Contact forces on a line: energy bounds for ABCD with masses 1 : 2 : 2 : 1

Particles on a continuous line, at zero total momentum, have H = Σpᵢ²/2mᵢ − Σgᵢⱼ δ(xᵢ − xⱼ), with ħ = 1, masses m_A = 1, m_B = 2, m_C = 2 and m_D = 1, and couplings g_AB = 4, g_AC = 3, g_AD = 2, g_BC = 2, g_BD = 1 and g_CD = −1. Bound the bottom E of the spectrum of ABCD, and test its stability.

Bounds given as decimals are rounded outwards (lower ones down, upper ones up), and decimal values of ε down. Percentages come from the printed numbers.

Pairs. If the kinetic energy is shared out as Σaᵢⱼpᵢⱼ², with pᵢⱼ conjugate to xᵢ − xⱼ, each attractive pair contributes at least −g²/4a. With μ the reduced mass, the naive a = 1/(6μ) drops the pairs' overall motion, and Hall and Post's a = (mᵢ + mⱼ)/(2μΣm) does not. Their optimized version also mixes spectators' momenta into each pᵢⱼ (particles are numbered alphabetically). Percentages are gaps to the best upper bound, relative to its size.
The attractive pairs AB, AC, AD, BC and BD get a = (1/4, 1/4, 1/3, 1/6, 1/4) and E ≥ −16 − 9 − 3 − 6 − 1 = −35 (131%), or a = (3/8, 3/8, 1/3, 1/3, 3/8) and E ≥ −32/3 − 6 − 3 − 3 − 2/3 = −70/3 (54%). With p₁₂ = (p₁ − p₂)/2 − (1/12)(p₃ + p₄), p₁₃ = (p₁ − p₃)/2, p₁₄ = (p₁ − p₄)/2 + (13/40)(p₂ + p₃), p₂₃ = (p₂ − p₃)/2 + (1/12)(p₁ + p₄) and p₂₄ = (p₂ − p₄)/2 + (7/19)(p₁ + p₃), the shares can be a = (0.5700, 0.4434, 0.4919, 0.2853, 0.2581), rounded down, and E ≥ −18.60 (23%).

Orderings. Cut space into the orderings of the particles, and split each contact's g into shares y and y′ for the two orderings that meet there. In one ordering, give the particles numbers u that step up by y from left to right. Completing the squares |∂ᵢΨ + 2mᵢuᵢΨ|², with Σmu shifted to 0, absorbs those shares and leaves the energy ε = −2[Σmu² − (Σmu)²/Σm], so E ≥ min ε. One choice is y = g/2. Another is Barta's, 2mᵢuᵢ = −∂ᵢ ln ψ for ψ = exp(−Σκᵢⱼ|xᵢ − xⱼ|) with κ = μg, and then ε is ψ's local energy. Mirror images are counted together.
Here κ = 8/3 (AB), 2 (AC), 1 (AD), 2 (BC), 2/3 (BD) and −2/3 (CD).
ordering | ε for y = g/2 | 2mu from ψ | its ε
ABCD | −149/12 | −17/3, 0, 14/3, 1 | −22
ABDC | −31/4 | −17/3, 0, 7/3, 10/3 | −194/9
ACBD | −35/3 | −17/3, 2/3, 4, 1 | −62/3
ACDB | −11/3 | −17/3, 2/3, −1/3, 16/3 | −70/3
ADBC | −9 | −17/3, 1, 4/3, 10/3 | −178/9
ADCB | −11/3 | −17/3, 1, −2/3, 16/3 | −214/9
BACD | −27 | −16/3, −1/3, 14/3, 1 | −118/9
BADC | −53/3 | −16/3, −1/3, 7/3, 10/3 | −38/3
BCAD | −59/3 | −16/3, 2/3, 11/3, 1 | −130/9
BDAC | −59/3 | −16/3, 1/3, 5/3, 10/3 | −34/3
CABD | −401/12 | −10/3, −5/3, 4, 1 | −26/3
CBAD | −27 | −10/3, −4/3, 11/3, 1 | −94/9
Halving is limited by CABD, where u = (0, 3/2, 7/2, 4) and E ≥ −2[171/4 − (25/2)²/6] = −401/12 (121%). Barta's choice is limited by ADCB, and gives E ≥ −214/9 (57%).

Best shares. Maximizing min ε, with y + y′ ≥ g at each contact, is a convex problem, whose solution is rounded here. The last column compares its multipliers with the orderings' probabilities in the best one-term trial state, each rounded so that they add up to 1.
ordering | y | ε | probability
ABCD | 2.37, 0.97, −0.5 | −15.44 | 0.138 / 0.118
ABDC | 2.35, 1.16, −0.5 | −15.48 | 0.051 / 0.042
ACBD | 2.25, 1.03, −0.24 | −15.50 | 0.130 / 0.120
ACDB | 2.38, −0.23, 1.24 | −15.40 | 0.040 / 0.033
ADBC | 2.75, −0.16, 0.75 | −15.43 | 0.057 / 0.045
ADCB | 2.83, −0.77, 1.25 | −15.44 | 0.050 / 0.035
BACD | 1.63, 1.05, −0.56 | −15.37 | 0.108 / 0.110
BADC | 1.65, 1.16, −0.44 | −15.50 | 0.039 / 0.039
BCAD | 1.17, 1.95, −0.83 | −15.42 | 0.112 / 0.118
BDAC | 1.23, 0.84, 0.62 | −15.43 | 0.037 / 0.040
CABD | 0.75, 1.78, −0.23 | −15.39 | 0.113 / 0.146
CBAD | 0.83, 2.22, −0.75 | −15.57 | 0.125 / 0.154
So E ≥ −15.57, and with six decimals in y, E ≥ −15.45 (2.0%, 0.08 s).

Upper bounds. The state exp(−Σ c × gap between neighbours) is continuous if each rate c depends only on the two groups that the gap separates, and an ordering then has weight Π1/c, as does its mirror image.
Barta's ψ has c = 17/3 (A|BCD), 16/3 (B|ACD), 10/3 (C|ABD), 1 (D|ABC), 17/3 (AB|CD), 5 (AC|BD) and 14/3 (AD|BC), and the weighted mean of its ε gives E ≤ −14.46. Rates (5.1, 5.5, 4.2, 1.5, 5.6, 5.5, 5.2) give −15.00, and a sum of six such terms gives −15.15 (5.4 s).

Result. The same method bounds the fragments, whose energies are the break-up thresholds. For the whole cluster, −15.45 ≤ E ≤ −15.15. The thresholds obey E(ABC) ≥ −13.72, E(ABD) ≥ −7.83, E(CD) + E(AB) ≥ −5.34 and E(ACD) ≥ −3.80, and the rest are no lower than the last, so ABCD is stable by at least 1.4.